The Lipkin–Meshkov–Glick model with 50 fermions: bounds from sums of squares

50 fermions occupy two 50-fold levels a distance 80 apart, in the multiplet of largest quasi-spin. They have the pair-scattering term −(S₊² + S₋²)/2, an exchange term −0.5 (S_x² + S_y²) and a one-body mixing −12 S_x. On the 51 states of S = 25, with [S_x, S_y] = iS_z,
H = −1.5 S_x² + 0.5 S_y² − 12 S_x + 80 S_z.
Bound the lowest eigenvalue E.

Bounds are rounded outwards (lower ones down, upper ones up). Gaps and percentages come from the printed numbers, unless stated otherwise.

A coherent state along the unit vector n has ⟨S_x²⟩ = 612.5 n_x² + 12.5, so ⟨H⟩ = −918.75 n_x² + 306.25 n_y² − 300 n_x + 2000 n_z − 12.5. At n = (0.55, 0, −√0.6975), E ≤ −2125.75. At the unrounded minimum the curvatures of ⟨H⟩/S are 43.89 and 120.0, so harmonic fluctuations would lower its −2125.764 by (√120.0 − √43.89)²/4, to −2130.450 (uncertified). With m the projection on the unrounded best n, the states m = 24 and 23 lie 81.9 and 164 above m = 25, and |⟨25|H|23⟩| ≈ 27.2. Mixing m ≥ 23 gives E ≤ −2130.176, m ≥ 21 gives E ≤ −2130.605, m ≥ 17 gives E ≤ −2130.678 and m ≥ 9 gives E ≤ −2130.680.

Berezin–Lieb. H is an integral over coherent-state projectors, which resolve the identity, of a function found by S_x → 26 n_x and S_x² → 26·26.5 n_x² − 13. So E is at least that function's minimum on the sphere. The function is −1033.5 n_x² + 344.5 n_y² − 312 n_x + 2080 n_z + 13. Adding 1295.32 (n² − 1) and completing squares, E ≥ 13 − 1295.32 − 156²/261.82 − 1040²/1295.32 ≥ −2210.28.

Real squares. Adding 1.91 times the Casimir S_x² + S_y² + S_z² = 650 gives H + 1241.5 = 0.41 S_x² + 2.41 S_y² + 1.91 S_z² − 12 S_x + 80 S_z. Completing each square, E ≥ −1241.5 − 6²/0.41 − 40²/1.91 ≥ −2167.01. Equality would need the sharp values S_x ≈ 14.6, S_y = 0 and S_z ≈ −20.9, against ΔS_x ΔS_y ≥ |⟨S_z⟩|/2 ≈ 10.45.

Complex squares are positive too, and bring in the commutators:
A = 0.385 S_x − 0.56 iS_y − 5.14, A†A = 0.148225 S_x² + 0.3136 S_y² − 3.9578 S_x + 0.2156 S_z + 26.4196,
B = 1.885 S_z − 1.72 iS_y + 39.72, B†B = 2.9584 S_y² + 3.553225 S_z² − 3.2422 S_x + 149.7444 S_z + 1577.6784.
With 1.885 times the Casimir,
H + 1225.25 = 0.385 S_x² + 2.385 S_y² + 1.885 S_z² − 12 S_x + 80 S_z = A†A/0.385 + B†B/1.885 + r S_y² − 5.14²/0.385 − 39.72²/1.885,
where r = 2.385 − 0.56²/0.385 − 1.72²/1.885 ≈ 0.0010 > 0. So E ≥ −1225.25 − 5.14²/0.385 − 39.72²/1.885 ≥ −2130.84.

Diagonalization gives E ≤ −2130.68065, which is about 4.92 below the best coherent state's −2125.764. Gaps are shares of that 4.92. The ground state's unrounded moments give ⟨A†A/0.385⟩ ≈ 0.086, ⟨B†B/1.885⟩ ≈ 0.063 and ⟨r S_y²⟩ ≈ 0.0075. The harmonic estimate is too high by 4.7%. The best sums of squares of polynomials of degree d in the spin give these bounds, beside the (uncertified) moments of their dual solutions. Each row has its own certificate, which isn't printed, so d = 1 can beat the rounded squares above.
d | operators | E ≥ | gap | ⟨S_x²⟩ | ⟨S_y²⟩ | ⟨S_z²⟩ | ⟨S_x⟩ | ⟨S_z⟩ | time
1 | 4 | −2130.82909 | 3.0% | 192.82 | 7.28 | 449.90 | 13.33 | −21.07 | 20 ms
2 | 9 | −2130.68068 | 0.00061% | 193.15 | 7.42 | 449.43 | 13.34 | −21.06 | 50 ms
exact | – | −2130.68066 | – | 193.15 | 7.42 | 449.43 | 13.34 | −21.06 | –

For other spins, with the linear terms multiplied by S/25, the energy, that scale and each method's gap are below. The row S = 25 uses the figures above, and the others unrounded ones.
S | E ≤ | scale | Berezin–Lieb | real squares | d = 1 | d = 2
6 | −125.10 | 1.32 | 1518% | 629% | 21% | ≤0.01%
25/2 | −535.77 | 2.57 | 1569% | 694% | 7.1% | ≤0.01%
25 | −2130.68 | 4.92 | 1618% | 738% | 3.0% | 0.00061%
50 | −8498.95 | 9.59 | 1650% | 764% | 1.4% | ≤0.01%
100 | −33949.41 | 18.9 | 1666% | 777% | 0.68% | ≤0.01%